# Ruling out fractional charges with products of consecutive integers: H₁₀⁻ as a straight chain with spacings 0.90 and 1.80 Å in turn

H₁₀⁻, as a straight chain with spacings 0.90 and 1.80 Å in turn. We keep all 11 electrons, in 10 atom-centred combinations of ROHF/6-31G orbitals of the doublet. They are 1 = s(H1), 2 = s(H2), 3 = s(H3), 4 = s(H4), 5 = s(H5), 6 = s(H6), 7 = s(H7), 8 = s(H8), 9 = s(H9), 10 = s(H10). Only h_pp and the Coulomb integrals (pp|qq) are kept, with the mean field of the other repulsion integrals included in h.

H = Σ h_pq E_pq + ½ Σ (pq|rs) (E_pq E_rs − δ_qr E_ps), where E_pq = a†_p↑ a_q↑ + a†_p↓ a_q↓. It is defined by these rounded integrals, in units of 5 millihartree, with h_pq = h_qp and (pq|rs) = (qp|rs) = (rs|pq). Any others are zero.
h1,1 = −324, h2,2 = −373, h3,3 = −409, h4,4 = −420, h5,5 = −428, h6,6 = −428, h7,7 = −420, h8,8 = −409, h9,9 = −373, h10,10 = −324
(1,1|1,1) = 148, (1,1|2,2) = 85, (1,1|3,3) = 39, (1,1|4,4) = 28, (1,1|5,5) = 20, (1,1|6,6) = 17, (1,1|7,7) = 14, (1,1|8,8) = 12, (1,1|9,9) = 10, (1,1|10,10) = 9, (2,2|2,2) = 154, (2,2|3,3) = 64, (2,2|4,4) = 39, (2,2|5,5) = 25, (2,2|6,6) = 20, (2,2|7,7) = 16, (2,2|8,8) = 14, (2,2|9,9) = 11, (2,2|10,10) = 10, (3,3|3,3) = 145, (3,3|4,4) = 83, (3,3|5,5) = 40, (3,3|6,6) = 29, (3,3|7,7) = 21, (3,3|8,8) = 17, (3,3|9,9) = 14, (3,3|10,10) = 12, (4,4|4,4) = 147, (4,4|5,5) = 65, (4,4|6,6) = 40, (4,4|7,7) = 26, (4,4|8,8) = 21, (4,4|9,9) = 16, (4,4|10,10) = 14, (5,5|5,5) = 141, (5,5|6,6) = 81, (5,5|7,7) = 40, (5,5|8,8) = 29, (5,5|9,9) = 20, (5,5|10,10) = 17, (6,6|6,6) = 141, (6,6|7,7) = 65, (6,6|8,8) = 40, (6,6|9,9) = 25, (6,6|10,10) = 20, (7,7|7,7) = 147, (7,7|8,8) = 83, (7,7|9,9) = 39, (7,7|10,10) = 28, (8,8|8,8) = 145, (8,8|9,9) = 64, (8,8|10,10) = 39, (9,9|9,9) = 154, (9,9|10,10) = 85, (10,10|10,10) = 148

Proved bounds with decimals are rounded down, and the gaps between bounds come from the printed numbers. Means, estimates and other approximate numbers below are rounded one at a time, so a list of them can miss its exact total in the last digit, and one that shows as zero may just be small. The bounds and gains that are used to compare choices come from unrounded coefficients, so a proof with rounded ones can differ from them. Choices that are combined are tuned again together, so their gains do not simply add.

With no hopping, H depends only on the occupations n_p, which are 0, 1 or 2 and add up to 11:
H = Σ h_pp n_p + ½ Σ (pp|pp) n_p (n_p − 1) + Σ_{p<q} (pp|qq) n_p n_q.
Its lowest value E belongs to the best way of assigning whole electrons to the atoms' orbitals. Finding that is hard in general, and a lower bound that is to stay tight as a real molecule's bonds are pulled apart has to solve a problem of this type. The aim is to prove which assignment is best without listing them all.

## Letting the occupations be any real numbers

Eliminate n10 with the total, and complete the square in each of the others. The weights are all positive, and the constant that is left gives E ≥ −2396.75. All the squares vanish when every orbital has the same potential, as in electronegativity equalization, which happens at
n ≈ (1.18, 1.03, 1.13, 1.04, 1.12, 1.12, 1.04, 1.13, 1.03, 1.18).

## A good assignment

Rounding these so as to keep their total gives the occupations 2111111111, with the energy −2344. Now try moving one electron at a time.
From 2111111111, the best moves change the energy by −3 for 1 → 3, −8 for 1 → 5, −8 for 1 → 6 and −3 for 1 → 8. Take 1 → 5.
From 1111211111, the best moves change the energy by 8 for 5 → 1, 5 for 5 → 3, 0 for 5 → 6 and 5 for 5 → 8. None of them lowers it, so E ≤ −2352.

## Using that they are integers

Any sum q of occupations, with signs, is an integer, so (q − k)(q − k − 1) ≥ 0 for every integer k. Products of any two of the n_p and 2 − n_p are nonnegative too. We may subtract positive multiples of these from H, so long as its quadratic part stays positive, and complete the squares again. A product can help only if it is negative where the bound is now reached. And if the proof is to be exact, the product must be zero for the best assignment.

So in each round we use the unrounded occupations to evaluate (q − k)(q − k − 1) for every short sum q, with the k that makes it lowest, and every product of two of the n_p and 2 − n_p. Each table below has up to ten of the negative ones, picked to favour those that are short, strongly negative, and zero for our assignment. Rounding their tuned multiples can make the quadratic part negative, so we try five choices of safety margin and number of decimals, and keep the first whose bound rounds up to the highest integer.

## Round 1

With sums of up to four occupations, there are 2450 products to choose from.

| product | its value there | gain, if it alone is added (computed) |
| --- | --- | --- |
| (n1 − 1)(n1 − 2) | −0.15 | 1.7 |
| (n10 − 1)(n10 − 2) | −0.15 | 1.7 |
| (n3 − 1)(n3 − 2) | −0.12 | 0.8 |
| (n5 − 1)(n5 − 2) | −0.11 | 0.6 |
| (n6 − 1)(n6 − 2) | −0.11 | 0.6 |
| (n8 − 1)(n8 − 2) | −0.12 | 0.8 |
| (n1 + n10 − 2)(n1 + n10 − 3) | −0.23 | 3.7 |
| (n1 + n3 − 2)(n1 + n3 − 3) | −0.21 | 2.4 |
| (n1 + n8 − 2)(n1 + n8 − 3) | −0.21 | 2.4 |
| (n3 + n10 − 2)(n3 + n10 − 3) | −0.21 | 2.4 |

Each of these is zero for 1111211111.

Tuning all the multiples together, and leaving out those that add little, subtract
23(n1 − 1)(n1 − 2) + 23(n10 − 1)(n10 − 2) + 24(n5 − 1)(n5 − 2) + 24(n6 − 1)(n6 − 2)
Completing the squares exactly then gives E ≥ −2389.66.

## Round 2

With the best multiples, the squares now vanish at n ≈ (1.00, 1.18, 1.16, 1.15, 1.00, 1.00, 1.15, 1.16, 1.18, 1.00).

| product | its value there | gain, if it alone is added (computed) |
| --- | --- | --- |
| (n2 − 1)(n2 − 2) | −0.15 | 2.3 |
| (n3 − 1)(n3 − 2) | −0.14 | 1.2 |
| (n4 − 1)(n4 − 2) | −0.13 | 1.2 |
| (n7 − 1)(n7 − 2) | −0.13 | 1.2 |
| (n8 − 1)(n8 − 2) | −0.14 | 1.2 |
| (n9 − 1)(n9 − 2) | −0.15 | 2.3 |
| (n2 + n3 − 2)(n2 + n3 − 3) | −0.23 | 4.7 |
| (n2 + n8 − 2)(n2 + n8 − 3) | −0.23 | 3.4 |
| (n2 + n9 − 2)(n2 + n9 − 3) | −0.23 | 3.7 |
| (n3 + n9 − 2)(n3 + n9 − 3) | −0.23 | 3.4 |

Each of these is zero for 1111211111.

Tuning all the multiples together, and leaving out those that add little, subtract in all
35.2(n1 − 1)(n1 − 2) + 35.2(n10 − 1)(n10 − 2) + 23.2(n5 − 1)(n5 − 2) + 23.2(n6 − 1)(n6 − 2) + 23.3(n2 − 1)(n2 − 2) + 26.1(n3 − 1)(n3 − 2) + 19.4(n4 − 1)(n4 − 2) + 19.4(n7 − 1)(n7 − 2) + 26.1(n8 − 1)(n8 − 2) + 23.3(n9 − 1)(n9 − 2)
Completing the squares exactly then gives E ≥ −2372.93.

## Round 3

With the best multiples the quadratic part becomes flat in some directions, so the bound is now reached on a whole line or plane, and what matters is a product's mean over a distribution there. The distribution that the products so far can't rule out has means and variances of about
(1.08, 1.11, 1.09, 1.09, 1.13, 1.13, 1.09, 1.09, 1.11, 1.08) and (0.07, 0.10, 0.08, 0.08, 0.12, 0.12, 0.08, 0.08, 0.10, 0.07).

| product | its mean there | gain, if it alone is added (computed) |
| --- | --- | --- |
| (n1 + n6 − 2)(n1 + n6 − 3) | −0.16 | 0.4 |
| (n2 + n5 − 2)(n2 + n5 − 3) | −0.18 | 0.4 |
| (n2 + n9 − 2)(n2 + n9 − 3) | −0.17 | 0.2 |
| (n3 + n6 − 2)(n3 + n6 − 3) | −0.17 | 0.6 |
| (n4 + n5 − 2)(n4 + n5 − 3) | −0.17 | 1.0 |
| (n5 + n10 − 2)(n5 + n10 − 3) | −0.16 | 0.4 |
| (n5 + n6 − 2)(n5 + n6 − 3) | −0.20 | 2.8 |
| (n5 + n8 − 2)(n5 + n8 − 3) | −0.17 | 0.6 |
| (n6 + n7 − 2)(n6 + n7 − 3) | −0.17 | 1.0 |
| (n6 + n9 − 2)(n6 + n9 − 3) | −0.18 | 0.4 |

Each of these is zero for 1111211111.

Tuning all the multiples together, and leaving out those that add little, subtract in all
36(n1 − 1)(n1 − 2) + 36(n10 − 1)(n10 − 2) + 23(n2 − 1)(n2 − 2) + 26(n3 − 1)(n3 − 2) + 20(n4 − 1)(n4 − 2) + 14(n7 − 1)(n7 − 2) + 27(n8 − 1)(n8 − 2) + 23(n9 − 1)(n9 − 2) + 34(n5 + n6 − 2)(n5 + n6 − 3) + 11(n6 + n7 − 2)(n6 + n7 − 3)
Completing the squares exactly then gives E ≥ −2370.66.

## Round 4

With the best multiples the quadratic part becomes flat in some directions, so the bound is now reached on a whole line or plane, and what matters is a product's mean over a distribution there. The distribution that the products so far can't rule out has means and variances of about
(1.07, 1.14, 1.10, 1.14, 1.13, 0.99, 1.10, 1.13, 1.13, 1.09) and (0.06, 0.12, 0.09, 0.12, 0.04, 0.02, 0.09, 0.12, 0.11, 0.08).

| product | its mean there | gain, if it alone is added (computed) |
| --- | --- | --- |
| (n5 − 1)(n5 − 2) | −0.08 | 0.3 |
| (n1 + n2 − 2)(n1 + n2 − 3) | −0.15 | 1.4 |
| (n1 + n4 − 2)(n1 + n4 − 3) | −0.15 | 0.3 |
| (n2 + n3 − 2)(n2 + n3 − 3) | −0.18 | 0.7 |
| (n2 + n5 − 2)(n2 + n5 − 3) | −0.17 | 0.5 |
| (n3 + n4 − 2)(n3 + n4 − 3) | −0.18 | 0.9 |
| (n4 + n5 − 2)(n4 + n5 − 3) | −0.17 | 1.2 |
| (n7 + n8 − 2)(n7 + n8 − 3) | −0.16 | 0.6 |
| (n8 + n9 − 2)(n8 + n9 − 3) | −0.19 | 0.9 |
| (n9 + n10 − 2)(n9 + n10 − 3) | −0.16 | 1.5 |

Each of these is zero for 1111211111.

Tuning all the multiples together, and leaving out those that add little, subtract in all
21.3(n1 − 1)(n1 − 2) + 21.3(n10 − 1)(n10 − 2) + 7.1(n3 − 1)(n3 − 2) + 7.1(n8 − 1)(n8 − 2) + 26.9(n5 + n6 − 2)(n5 + n6 − 3) + 20(n6 + n7 − 2)(n6 + n7 − 3) + 33.9(n1 + n2 − 2)(n1 + n2 − 3) + 15.1(n2 + n3 − 2)(n2 + n3 − 3) + 22.2(n3 + n4 − 2)(n3 + n4 − 3) + 19.9(n4 + n5 − 2)(n4 + n5 − 3) + 22.2(n7 + n8 − 2)(n7 + n8 − 3) + 15.1(n8 + n9 − 2)(n8 + n9 − 3) + 33.9(n9 + n10 − 2)(n9 + n10 − 3)
Completing the squares exactly then gives E ≥ −2357.89.

Before leaving any out or rounding, this round's tuning reached about −2357.35 (computed, not proved). We allow at most four rounds, so we stop here.

## Result

Every assignment has an integer energy, so the bound can be rounded up. That proves that −2357 ≤ E ≤ −2352 for this Hamiltonian, which leaves open whether 1111211111 is the best assignment.

# The same method for H₁₀⁻ as a straight chain with spacings 0.90 and 1.35 Å in turn

H₁₀⁻, as a straight chain with spacings 0.90 and 1.35 Å in turn. We keep all 11 electrons, in 10 atom-centred combinations of ROHF/6-31G orbitals of the doublet. They are 1 = s(H1), 2 = s(H2), 3 = s(H3), 4 = s(H4), 5 = s(H5), 6 = s(H6), 7 = s(H7), 8 = s(H8), 9 = s(H9), 10 = s(H10). Only h_pp and the Coulomb integrals (pp|qq) are kept, with the mean field of the other repulsion integrals included in h.

H = Σ h_pq E_pq + ½ Σ (pq|rs) (E_pq E_rs − δ_qr E_ps), where E_pq = a†_p↑ a_q↑ + a†_p↓ a_q↓. It is defined by these rounded integrals, in units of 5 millihartree, with h_pq = h_qp and (pq|rs) = (qp|rs) = (rs|pq). Any others are zero.
h1,1 = −348, h2,2 = −414, h3,3 = −452, h4,4 = −468, h5,5 = −477, h6,6 = −477, h7,7 = −468, h8,8 = −452, h9,9 = −414, h10,10 = −348
(1,1|1,1) = 145, (1,1|2,2) = 87, (1,1|3,3) = 46, (1,1|4,4) = 32, (1,1|5,5) = 24, (1,1|6,6) = 19, (1,1|7,7) = 16, (1,1|8,8) = 14, (1,1|9,9) = 12, (1,1|10,10) = 11, (2,2|2,2) = 162, (2,2|3,3) = 79, (2,2|4,4) = 46, (2,2|5,5) = 31, (2,2|6,6) = 24, (2,2|7,7) = 19, (2,2|8,8) = 16, (2,2|9,9) = 13, (2,2|10,10) = 12, (3,3|3,3) = 154, (3,3|4,4) = 89, (3,3|5,5) = 47, (3,3|6,6) = 32, (3,3|7,7) = 24, (3,3|8,8) = 20, (3,3|9,9) = 16, (3,3|10,10) = 14, (4,4|4,4) = 157, (4,4|5,5) = 80, (4,4|6,6) = 47, (4,4|7,7) = 31, (4,4|8,8) = 24, (4,4|9,9) = 19, (4,4|10,10) = 16, (5,5|5,5) = 153, (5,5|6,6) = 88, (5,5|7,7) = 47, (5,5|8,8) = 32, (5,5|9,9) = 24, (5,5|10,10) = 19, (6,6|6,6) = 153, (6,6|7,7) = 80, (6,6|8,8) = 47, (6,6|9,9) = 31, (6,6|10,10) = 24, (7,7|7,7) = 157, (7,7|8,8) = 89, (7,7|9,9) = 46, (7,7|10,10) = 32, (8,8|8,8) = 154, (8,8|9,9) = 79, (8,8|10,10) = 46, (9,9|9,9) = 162, (9,9|10,10) = 87, (10,10|10,10) = 145

With no hopping, H depends only on the occupations n_p, which are 0, 1 or 2 and add up to 11:
H = Σ h_pp n_p + ½ Σ (pp|pp) n_p (n_p − 1) + Σ_{p<q} (pp|qq) n_p n_q.
Its lowest value E belongs to the best way of assigning whole electrons to the atoms' orbitals.

## Letting the occupations be any real numbers

Eliminate n10 with the total, and complete the square in each of the others. The weights are all positive, and the constant that is left gives E ≥ −2573.46. All the squares vanish when every orbital has the same potential, as in electronegativity equalization, which happens at
n ≈ (1.26, 1.01, 1.11, 1.04, 1.09, 1.09, 1.04, 1.11, 1.01, 1.26).

## A good assignment

Rounding these so as to keep their total gives the occupations 2111111111, with the energy −2529. Now try moving one electron at a time.
From 2111111111, the best moves change the energy by 11 for 1 → 3, 10 for 1 → 5, 10 for 1 → 6 and 0 for 1 → 10. None of them lowers it, so E ≤ −2529.

## Round 1

With sums of up to four occupations, there are 2450 products to choose from.

| product | its value there | gain, if it alone is added (computed) |
| --- | --- | --- |
| (n1 − 1)(n1 − 2) | −0.19 | 3.4 |
| (n10 − 1)(n10 − 2) | −0.19 | 3.4 |
| (n1 + n10 − 2)(n1 + n10 − 3) | −0.25 | 6.9 |
| (n1 + n3 − 2)(n1 + n3 − 3) | −0.23 | 3.2 |
| (n1 + n5 − 2)(n1 + n5 − 3) | −0.23 | 2.9 |
| (n1 + n6 − 2)(n1 + n6 − 3) | −0.23 | 2.9 |
| (n1 + n8 − 2)(n1 + n8 − 3) | −0.23 | 3.2 |
| (n3 + n10 − 2)(n3 + n10 − 3) | −0.23 | 3.2 |
| (n5 + n10 − 2)(n5 + n10 − 3) | −0.23 | 2.9 |
| (n8 + n10 − 2)(n8 + n10 − 3) | −0.23 | 3.2 |

Each of these is zero for 2111111111.

Tuning all the multiples together, and leaving out those that add little, subtract
17(n1 + n5 − 2)(n1 + n5 − 3) + 16(n1 + n6 − 2)(n1 + n6 − 3) + 21(n8 + n10 − 2)(n8 + n10 − 3)
Completing the squares exactly then gives E ≥ −2564.02.

## Round 2

With the best multiples, the squares now vanish at n ≈ (0.98, 1.21, 1.14, 1.15, 1.02, 1.02, 1.26, 0.89, 1.23, 1.11).

| product | its value there | gain, if it alone is added (computed) |
| --- | --- | --- |
| (n2 − 1)(n2 − 2) | −0.17 | 1.8 |
| (n3 − 1)(n3 − 2) | −0.12 | 0.8 |
| (n4 − 1)(n4 − 2) | −0.13 | 1.1 |
| (n7 − 1)(n7 − 2) | −0.19 | 1.9 |
| (n9 − 1)(n9 − 2) | −0.18 | 1.1 |
| (n2 + n7 − 2)(n2 + n7 − 3) | −0.25 | 2.6 |
| (n2 + n9 − 2)(n2 + n9 − 3) | −0.25 | 2.1 |
| (n3 + n7 − 2)(n3 + n7 − 3) | −0.24 | 2.5 |
| (n4 + n7 − 2)(n4 + n7 − 3) | −0.24 | 2.6 |
| (n7 + n9 − 2)(n7 + n9 − 3) | −0.25 | 1.2 |

Each of these is zero for 2111111111.

Tuning all the multiples together, and leaving out those that add little, subtract in all
19.7(n1 + n5 − 2)(n1 + n5 − 3) + 16.8(n1 + n6 − 2)(n1 + n6 − 3) + 20.8(n8 + n10 − 2)(n8 + n10 − 3) + 19.8(n3 − 1)(n3 − 2) + 18.9(n4 − 1)(n4 − 2)
Completing the squares exactly then gives E ≥ −2560.85.

## Round 3

With the best multiples the quadratic part becomes flat in some directions, so the bound is now reached on a whole line or plane, and what matters is a product's mean over a distribution there. The distribution that the products so far can't rule out has means and variances of about
(1.04, 1.26, 1.00, 1.03, 1.14, 1.00, 1.24, 0.94, 1.20, 1.15) and (0.05, 0.02, 0.00, 0.03, 0.03, 0.00, 0.00, 0.02, 0.01, 0.02).

| product | its mean there | gain, if it alone is added (computed) |
| --- | --- | --- |
| (n10 − 1)(n10 − 2) | −0.11 | 1.3 |
| (n2 − 1)(n2 − 2) | −0.17 | 1.2 |
| (n7 − 1)(n7 − 2) | −0.18 | 1.3 |
| (n9 − 1)(n9 − 2) | −0.15 | 0.5 |
| (n2 + n5 − 2)(n2 + n5 − 3) | −0.24 | 2.4 |
| (n2 + n7 − 2)(n2 + n7 − 3) | −0.24 | 1.8 |
| (n2 + n9 − 2)(n2 + n9 − 3) | −0.25 | 2.0 |
| (n7 + n10 − 2)(n7 + n10 − 3) | −0.23 | 2.4 |
| (n7 + n9 − 2)(n7 + n9 − 3) | −0.23 | 0.7 |
| (n9 + n10 − 2)(n9 + n10 − 3) | −0.23 | 5.8 |

Each of these is zero for 2111111111.

Tuning all the multiples together, and leaving out those that add little, subtract in all
18.8(n1 + n5 − 2)(n1 + n5 − 3) + 18.9(n1 + n6 − 2)(n1 + n6 − 3) + 19.8(n8 + n10 − 2)(n8 + n10 − 3) + 19(n3 − 1)(n3 − 2) + 14.7(n4 − 1)(n4 − 2) + 32.6(n9 + n10 − 2)(n9 + n10 − 3)
Completing the squares exactly then gives E ≥ −2554.98.

## Round 4

With the best multiples the quadratic part becomes flat in some directions, so the bound is now reached on a whole line or plane, and what matters is a product's mean over a distribution there. The distribution that the products so far can't rule out has means and variances of about
(1.24, 1.17, 1.00, 1.03, 1.22, 1.04, 1.20, 1.09, 1.01, 1.02) and (0.12, 0.04, 0.00, 0.02, 0.02, 0.01, 0.00, 0.01, 0.00, 0.04).

| product | its mean there | gain, if it alone is added (computed) |
| --- | --- | --- |
| (n2 − 1)(n2 − 2) | −0.10 | 0.3 |
| (n5 − 1)(n5 − 2) | −0.15 | 1.0 |
| (n7 − 1)(n7 − 2) | −0.16 | 1.1 |
| (n1 + n2 − 2)(n1 + n2 − 3) | −0.22 | 5.1 |
| (n2 + n5 − 2)(n2 + n5 − 3) | −0.23 | 1.6 |
| (n2 + n7 − 2)(n2 + n7 − 3) | −0.18 | 0.7 |
| (n4 + n5 − 2)(n4 + n5 − 3) | −0.18 | 1.4 |
| (n5 + n7 − 2)(n5 + n7 − 3) | −0.23 | 1.5 |
| (n5 + n8 − 2)(n5 + n8 − 3) | −0.21 | 1.2 |
| (n7 + n8 − 2)(n7 + n8 − 3) | −0.19 | 2.1 |

Each of these is zero for 2111111111.

Tuning all the multiples together, and leaving out those that add little, subtract in all
14.5(n1 + n5 − 2)(n1 + n5 − 3) + 13.1(n1 + n6 − 2)(n1 + n6 − 3) + 14.2(n8 + n10 − 2)(n8 + n10 − 3) + 19.6(n3 − 1)(n3 − 2) + 14.6(n4 − 1)(n4 − 2) + 39.4(n9 + n10 − 2)(n9 + n10 − 3) + 32.7(n1 + n2 − 2)(n1 + n2 − 3) + 20.4(n7 + n8 − 2)(n7 + n8 − 3)
Completing the squares exactly then gives E ≥ −2546.82.

Before leaving any out or rounding, this round's tuning reached about −2545.59 (computed, not proved). We allow at most four rounds, so we stop here.

## Result

Every assignment has an integer energy, so the bound can be rounded up. That proves that −2546 ≤ E ≤ −2529 for this Hamiltonian, which leaves open whether 2111111111 is the best assignment.

# The same method for H₁₀⁻ as a straight chain with spacings 0.90 and 0.95 Å in turn

H₁₀⁻, as a straight chain with spacings 0.90 and 0.95 Å in turn. We keep all 11 electrons, in 10 atom-centred combinations of ROHF/6-31G orbitals of the doublet. They are 1 = s(H1), 2 = s(H2), 3 = s(H3), 4 = s(H4), 5 = s(H5), 6 = s(H6), 7 = s(H7), 8 = s(H8), 9 = s(H9), 10 = s(H10). Only h_pp and the Coulomb integrals (pp|qq) are kept, with the mean field of the other repulsion integrals included in h.

H = Σ h_pq E_pq + ½ Σ (pq|rs) (E_pq E_rs − δ_qr E_ps), where E_pq = a†_p↑ a_q↑ + a†_p↓ a_q↓. It is defined by these rounded integrals, in units of 5 millihartree, with h_pq = h_qp and (pq|rs) = (qp|rs) = (rs|pq). Any others are zero.
h1,1 = −377, h2,2 = −460, h3,3 = −498, h4,4 = −524, h5,5 = −533, h6,6 = −533, h7,7 = −524, h8,8 = −498, h9,9 = −460, h10,10 = −377
(1,1|1,1) = 140, (1,1|2,2) = 89, (1,1|3,3) = 53, (1,1|4,4) = 36, (1,1|5,5) = 28, (1,1|6,6) = 22, (1,1|7,7) = 19, (1,1|8,8) = 16, (1,1|9,9) = 14, (1,1|10,10) = 13, (2,2|2,2) = 175, (2,2|3,3) = 98, (2,2|4,4) = 56, (2,2|5,5) = 38, (2,2|6,6) = 28, (2,2|7,7) = 23, (2,2|8,8) = 19, (2,2|9,9) = 16, (2,2|10,10) = 14, (3,3|3,3) = 171, (3,3|4,4) = 99, (3,3|5,5) = 56, (3,3|6,6) = 38, (3,3|7,7) = 29, (3,3|8,8) = 23, (3,3|9,9) = 19, (3,3|10,10) = 16, (4,4|4,4) = 175, (4,4|5,5) = 99, (4,4|6,6) = 56, (4,4|7,7) = 38, (4,4|8,8) = 29, (4,4|9,9) = 23, (4,4|10,10) = 19, (5,5|5,5) = 172, (5,5|6,6) = 98, (5,5|7,7) = 56, (5,5|8,8) = 38, (5,5|9,9) = 28, (5,5|10,10) = 22, (6,6|6,6) = 172, (6,6|7,7) = 99, (6,6|8,8) = 56, (6,6|9,9) = 38, (6,6|10,10) = 28, (7,7|7,7) = 175, (7,7|8,8) = 99, (7,7|9,9) = 56, (7,7|10,10) = 36, (8,8|8,8) = 171, (8,8|9,9) = 98, (8,8|10,10) = 53, (9,9|9,9) = 175, (9,9|10,10) = 89, (10,10|10,10) = 140

With no hopping, H depends only on the occupations n_p, which are 0, 1 or 2 and add up to 11:
H = Σ h_pp n_p + ½ Σ (pp|pp) n_p (n_p − 1) + Σ_{p<q} (pp|qq) n_p n_q.
Its lowest value E belongs to the best way of assigning whole electrons to the atoms' orbitals.

## Letting the occupations be any real numbers

Eliminate n10 with the total, and complete the square in each of the others. The weights are all positive, and the constant that is left gives E ≥ −2744.04. All the squares vanish when every orbital has the same potential, as in electronegativity equalization, which happens at
n ≈ (1.47, 0.96, 1.00, 1.02, 1.05, 1.05, 1.02, 1.00, 0.96, 1.47).

## A good assignment

Rounding these so as to keep their total gives the occupations 2111111111, with the energy −2711. Now try moving one electron at a time.
From 2111111111, the best moves change the energy by 43 for 1 → 2, 0 for 1 → 10, 42 for 2 → 10 and 42 for 9 → 10. None of them lowers it, so E ≤ −2711.

## Round 1

With sums of up to four occupations, there are 2450 products to choose from.

| product | its value there | gain, if it alone is added (computed) |
| --- | --- | --- |
| (n1 − 1)(n1 − 2) | −0.25 | 11.2 |
| (n10 − 1)(n10 − 2) | −0.25 | 11.2 |
| (n1 + n4 − 2)(n1 + n4 − 3) | −0.25 | 6.1 |
| (n1 + n5 − 2)(n1 + n5 − 3) | −0.25 | 5.9 |
| (n1 + n6 − 2)(n1 + n6 − 3) | −0.25 | 5.8 |
| (n1 + n7 − 2)(n1 + n7 − 3) | −0.25 | 6.0 |
| (n4 + n10 − 2)(n4 + n10 − 3) | −0.25 | 6.0 |
| (n5 + n10 − 2)(n5 + n10 − 3) | −0.25 | 5.8 |
| (n6 + n10 − 2)(n6 + n10 − 3) | −0.25 | 5.9 |
| (n7 + n10 − 2)(n7 + n10 − 3) | −0.25 | 6.1 |

Each of these is zero for 2111111111.

Tuning all the multiples together, and leaving out those that add little, subtract
14.5(n1 + n4 − 2)(n1 + n4 − 3) + 6.6(n1 + n5 − 2)(n1 + n5 − 3) + 13.2(n1 + n6 − 2)(n1 + n6 − 3) + 13.1(n1 + n7 − 2)(n1 + n7 − 3) + 11.9(n4 + n10 − 2)(n4 + n10 − 3) + 14.4(n6 + n10 − 2)(n6 + n10 − 3) + 15.9(n7 + n10 − 2)(n7 + n10 − 3)
Completing the squares exactly then gives E ≥ −2721.82.

## Round 2

With the best multiples the quadratic part becomes flat in some directions, so the bound is now reached on a whole line or plane, and what matters is a product's mean over a distribution there. The distribution that the products so far can't rule out has means and variances of about
(1.54, 0.93, 1.03, 0.98, 1.04, 1.23, 0.81, 1.09, 1.03, 1.31) and (0.20, 0.05, 0.01, 0.02, 0.03, 0.02, 0.00, 0.00, 0.03, 0.14).

| product | its mean there | gain, if it alone is added (computed) |
| --- | --- | --- |
| (n6 − 1)(n6 − 2) | −0.16 | 0.1 |
| n7 (n7 − 1) | −0.15 | 0.2 |
| (n1 + n2 − 2)(n1 + n2 − 3) | −0.20 | 2.1 |
| (n3 + n6 − 2)(n3 + n6 − 3) | −0.18 | 0.2 |
| (n5 + n6 − 2)(n5 + n6 − 3) | −0.19 | 0.4 |
| (n6 + n8 − 2)(n6 + n8 − 3) | −0.20 | 0.1 |
| (n6 + n9 − 2)(n6 + n9 − 3) | −0.19 | 0.1 |
| (n6 − n7)(n6 − n7 − 1) | −0.21 | 0.1 |
| (n7 − n8 + 1)(n7 − n8) | −0.20 | 0.1 |
| (n9 + n10 − 2)(n9 + n10 − 3) | −0.19 | 2.1 |

Each of these is zero for 2111111111.

Tuning all the multiples together, and leaving out those that add little, subtract in all
13(n1 + n4 − 2)(n1 + n4 − 3) + 12(n1 + n6 − 2)(n1 + n6 − 3) + 4(n1 + n7 − 2)(n1 + n7 − 3) + 15(n4 + n10 − 2)(n4 + n10 − 3) + 12(n6 + n10 − 2)(n6 + n10 − 3) + 30(n1 + n2 − 2)(n1 + n2 − 3) + 8(n5 + n6 − 2)(n5 + n6 − 3) + 29(n9 + n10 − 2)(n9 + n10 − 3)
Completing the squares exactly then gives E ≥ −2715.47.

## Round 3

With the best multiples the quadratic part becomes flat in some directions, so the bound is now reached on a whole line or plane, and what matters is a product's mean over a distribution there. The distribution that the products so far can't rule out has means and variances of about
(1.44, 0.95, 1.07, 1.03, 1.08, 0.92, 1.12, 1.06, 0.95, 1.37) and (0.22, 0.00, 0.02, 0.02, 0.01, 0.00, 0.00, 0.01, 0.00, 0.19).

| product | its mean there | gain, if it alone is added (computed) |
| --- | --- | --- |
| (n7 − 1)(n7 − 2) | −0.11 | 0.2 |
| n6 (n6 − 1) | −0.07 | 0.1 |
| (n1 + n10 − 2)(n1 + n10 − 3) | −0.13 | 0.1 |
| (n1 + n3 − 2)(n1 + n3 − 3) | −0.14 | 0.9 |
| (n2 − n7 + 1)(n2 − n7) | −0.14 | 0.5 |
| (n3 + n7 − 2)(n3 + n7 − 3) | −0.13 | 0.1 |
| (n5 + n7 − 2)(n5 + n7 − 3) | −0.14 | 0.1 |
| (n6 − n7 + 1)(n6 − n7) | −0.15 | 0.1 |
| (n7 + n8 − 2)(n7 + n8 − 3) | −0.13 | 0.2 |
| (n8 + n10 − 2)(n8 + n10 − 3) | −0.14 | 0.8 |

Each of these is zero for 2111111111.

Tuning all the multiples together, and leaving out those that add little, subtract in all
2(n1 + n4 − 2)(n1 + n4 − 3) + 10(n1 + n6 − 2)(n1 + n6 − 3) + 10(n6 + n10 − 2)(n6 + n10 − 3) + 36(n1 + n2 − 2)(n1 + n2 − 3) + 12(n5 + n6 − 2)(n5 + n6 − 3) + 35(n9 + n10 − 2)(n9 + n10 − 3) + 2(n1 + n10 − 2)(n1 + n10 − 3) + 15(n1 + n3 − 2)(n1 + n3 − 3) + 4(n2 − n7 + 1)(n2 − n7) + 6(n7 + n8 − 2)(n7 + n8 − 3) + 15(n8 + n10 − 2)(n8 + n10 − 3)
Completing the squares exactly then gives E ≥ −2712.73.

## Round 4

With the best multiples the quadratic part becomes flat in some directions, so the bound is now reached on a whole line or plane, and what matters is a product's mean over a distribution there. The distribution that the products so far can't rule out has means and variances of about
(1.40, 0.97, 0.99, 1.10, 0.97, 1.03, 0.98, 1.02, 0.93, 1.60) and (0.25, 0.00, 0.00, 0.00, 0.00, 0.00, 0.01, 0.00, 0.00, 0.23).

| product | its mean there | gain, if it alone is added (computed) |
| --- | --- | --- |
| (n4 − 1)(n4 − 2) | −0.09 | 0.4 |
| n9 (n9 − 1) | −0.06 | 0.3 |
| (n2 − n4 + 1)(n2 − n4) | −0.11 | 0.4 |
| (n4 + n6 − 2)(n4 + n6 − 3) | −0.11 | 0.3 |
| (n4 + n8 − 2)(n4 + n8 − 3) | −0.11 | 0.3 |
| (n4 − n5)(n4 − n5 − 1) | −0.11 | 0.3 |
| (n4 − n9)(n4 − n9 − 1) | −0.14 | 0.6 |
| (n2 + n9 − n4)(n2 + n9 − n4 − 1) | −0.16 | 0.5 |
| (n4 + n6 − n9 − 1)(n4 + n6 − n9 − 2) | −0.16 | 0.4 |
| (n4 + n8 − n9 − 1)(n4 + n8 − n9 − 2) | −0.16 | 0.4 |

Each of these is zero for 2111111111.

Tuning all the multiples together, and leaving out those that add little, subtract in all
4.5(n1 + n4 − 2)(n1 + n4 − 3) + 8.2(n1 + n6 − 2)(n1 + n6 − 3) + 9.4(n6 + n10 − 2)(n6 + n10 − 3) + 36.2(n1 + n2 − 2)(n1 + n2 − 3) + 10.7(n5 + n6 − 2)(n5 + n6 − 3) + 36.7(n9 + n10 − 2)(n9 + n10 − 3) + 6(n1 + n10 − 2)(n1 + n10 − 3) + 14.7(n1 + n3 − 2)(n1 + n3 − 3) + 7.4(n2 − n7 + 1)(n2 − n7) + 15.2(n8 + n10 − 2)(n8 + n10 − 3) + 7.2(n4 − n9)(n4 − n9 − 1)
Completing the squares exactly then gives E ≥ −2711.68.

## Result

Every assignment has an integer energy, so the bound can be rounded up. That proves that E = −2711 exactly for this Hamiltonian, and that no assignment is better than 2111111111. Letting the occupations be any real numbers made the first bound too low by about 165 millihartree.